Casimir bounds for a Heisenberg magnet on a graph of twelve sites and twelve bonds

Site i has spin sᵢ and spin vector Sᵢ (ħ = 1). Enclose the lowest eigenvalue E₀ of
  (a) H = S₁·S₂ + 3S₂·S₃ + 4S₃·S₄ + 3S₄·S₅ + 3S₄·S₆ + 4S₅·S₇ + 4S₆·S₈ + 3S₇·S₉ + 3S₈·S₉ + 4S₉·S₁₀ + 3S₁₀·S₁₁ + S₁₁·S₁₂, with spin 3/2 on sites 1, 4, 5, 6, 7, 8, 9 and 12; 1 on sites 2 and 11; 2 on sites 3 and 10
  (b) H = 2S₁·S₂ + 2S₂·S₃ + 2S₃·S₄ + 2S₄·S₅ + 2S₄·S₆ + S₅·S₇ + S₆·S₈ + 2S₇·S₉ + 2S₈·S₉ + 2S₉·S₁₀ + 2S₁₀·S₁₁ + 2S₁₁·S₁₂, with all spins 1/2
  (c) H = 2S₁·S₂ + S₂·S₃ + 2S₃·S₄ + 2S₄·S₅ + 2S₄·S₆ + 4S₅·S₇ + 4S₆·S₈ + 2S₇·S₉ + 2S₈·S₉ + 2S₉·S₁₀ + S₁₀·S₁₁ + 2S₁₁·S₁₂, with all spins 1/2

Bounds are rounded outwards (lower ones down, upper ones up). Percentages come from the rounded numbers as printed.

(a) Giving each term its own lowest eigenvalue, E₀ ≥ −134. Larger blocks can do better, and the addition of angular momenta solves some of them.

If the spins of two groups of sites add up to p ≥ q, the scalar product of their spin vectors is at least −q(p + 1). Allowing stars (a site with some of its neighbours), write H as the sum of the left sides in
  2S₅·S₇ ≥ −2·(3/2)·(5/2) = −15/2
  2S₆·S₈ ≥ −15/2
  S₂·(S₁ + S₃) ≥ −1·(9/2) = −9/2
  2S₃·(S₂ + S₄) ≥ −2·2·(7/2) = −14
  2S₄·(S₃ + S₅ + S₆) ≥ −2·(3/2)·6 = −18
  S₅·(S₄ + S₇) ≥ −(3/2)·4 = −6
  S₆·(S₄ + S₈) ≥ −6
  S₇·(S₅ + S₉) ≥ −6
  S₈·(S₆ + S₉) ≥ −6
  2S₉·(S₇ + S₈ + S₁₀) ≥ −18
  2S₁₀·(S₉ + S₁₁) ≥ −14
  S₁₁·(S₁₀ + S₁₂) ≥ −9/2
The shared terms add up: 2 + 1 + 1 = 4 for S₅·S₇, S₆·S₈; 1 + 2 = 3 for S₂·S₃, S₇·S₉, S₈·S₉; 2 + 2 = 4 for S₃·S₄, S₉·S₁₀; 2 + 1 = 3 for S₄·S₅, S₄·S₆, S₁₀·S₁₁. So E₀ ≥ −112.

For an upper bound, take the state with
  S₁ + S₃ (spin 7/2) and S₂ coupled to spin 5/2 up, with scalar product −9/2 and ⟨S₁ᶻ⟩ = 135/98, ⟨S₂ᶻ⟩ = −5/7, ⟨S₃ᶻ⟩ = 90/49
  S₄ + S₇ (spin 3) and S₅ coupled to spin 3/2 down, with scalar product −6 and ⟨S₄ᶻ⟩ = ⟨S₇ᶻ⟩ = −6/5, ⟨S₅ᶻ⟩ = 9/10
  S₈ + S₁₀ + S₁₂ (spin 5) and S₉ + S₁₁ (spin 5/2) coupled to spin 5/2 down, with scalar product −15 and ⟨S₈ᶻ⟩ = ⟨S₁₂ᶻ⟩ = −9/7, ⟨S₉ᶻ⟩ = 15/14, ⟨S₁₀ᶻ⟩ = −12/7, ⟨S₁₁ᶻ⟩ = 5/7
  S₆ᶻ = 3/2
In a group of sites at its largest spin p, Sᵢ acts as sᵢ/p times the group's spin, and an inner bond gives sᵢsⱼ. The moments follow from a rule: if spins p and q are coupled to total spin S with Sᶻ = S, the first has the mean z component [S(S+1) + p(p+1) − q(q+1)]/(2S + 2). A bond between separate factors of the state gives ⟨Sᵢᶻ⟩⟨Sⱼᶻ⟩. This gives ⟨H⟩ = −27/14 + 3·(−18/7) + 4·(90/49)·(−6/5) + 3·(−3) + 3·(−6/5)·(3/2) + 4·(−3) + 4·(3/2)·(−9/7) + 3·(−6/5)·(15/14) + 3·(−27/10) + 4·(−18/5) + 3·(−12/5) − 9/5 ≤ −87.9306.

Hence −112 ≤ E₀ ≤ −87.9306, a gap of 27% of the trial energy's depth below the spectrum's mean (at 0).

(b) Term by term, E₀ ≥ −33/2.

Allowing stars, write H as the sum of the left sides in
  S₅·S₇ ≥ −(1/2)·(3/2) = −3/4
  S₆·S₈ ≥ −3/4
  2S₂·(S₁ + S₃) ≥ −2·(1/2)·2 = −2
  2S₄·(S₃ + S₅ + S₆) ≥ −2·(1/2)·(5/2) = −5/2
  2S₉·(S₇ + S₈ + S₁₀) ≥ −5/2
  2S₁₁·(S₁₀ + S₁₂) ≥ −2
So E₀ ≥ −21/2 = −10.5.

For an upper bound, take the state with
  S₁ + S₃ (spin 1) and S₂ coupled to spin 1/2 up, with scalar product −1 and ⟨S₁ᶻ⟩ = ⟨S₃ᶻ⟩ = 1/3, ⟨S₂ᶻ⟩ = −1/6
  S₁₀ + S₁₂ (spin 1) and S₁₁ coupled to spin 1/2 down, with scalar product −1 and ⟨S₁₀ᶻ⟩ = ⟨S₁₂ᶻ⟩ = −1/3, ⟨S₁₁ᶻ⟩ = 1/6
  S₄ and S₅ + S₆ (spin 1) coupled to spin 1/2 up, with scalar product −1 and ⟨S₄ᶻ⟩ = −1/6, ⟨S₅ᶻ⟩ = ⟨S₆ᶻ⟩ = 1/3
  S₇ + S₈ (spin 1) and S₉ coupled to spin 1/2 down, with scalar product −1 and ⟨S₇ᶻ⟩ = ⟨S₈ᶻ⟩ = −1/3, ⟨S₉ᶻ⟩ = 1/6
This gives ⟨H⟩ = 2·(−1/2) + 2·(−1/2) + 2·(1/3)·(−1/6) + 2·(−1/2) + 2·(−1/2) + (1/3)·(−1/3) + (1/3)·(−1/3) + 2·(−1/2) + 2·(−1/2) + 2·(1/6)·(−1/3) + 2·(−1/2) + 2·(−1/2) = −76/9 ≤ −8.4444.

Hence −10.5 ≤ E₀ ≤ −8.4444, a gap of 24% of the trial energy's depth below the spectrum's mean (at 0). Numerically (uncertified) E₀ ≈ −9.5462, so the upper bound has 54% of the slack.

(c) Term by term, E₀ ≥ −39/2.

Allowing stars, write H as the sum of the left sides in
  S₁·S₂ ≥ −3/4
  4S₅·S₇ ≥ −4·(1/2)·(3/2) = −3
  4S₆·S₈ ≥ −3
  S₁₁·S₁₂ ≥ −3/4
  S₂·(S₁ + S₃) ≥ −(1/2)·2 = −1
  2S₄·(S₃ + S₅ + S₆) ≥ −5/2
  2S₉·(S₇ + S₈ + S₁₀) ≥ −5/2
  S₁₁·(S₁₀ + S₁₂) ≥ −1
Here 1 + 1 = 2 for S₁·S₂, S₁₁·S₁₂. So E₀ ≥ −29/2 = −14.5.

For an upper bound, take the state with
  the singlets S₁·S₂ = S₁₁·S₁₂ = S₃·S₄ = S₅·S₇ = S₆·S₈ = S₉·S₁₀ = −3/4
This gives ⟨H⟩ = 2·(−3/4) + 2·(−3/4) + 4·(−3/4) + 4·(−3/4) + 2·(−3/4) + 2·(−3/4) = −12.

Hence −14.5 ≤ E₀ ≤ −12, a gap of 21% of the trial energy's depth below the spectrum's mean (at 0). Numerically E₀ ≈ −12.7374, so the lower bound has 71% of the slack.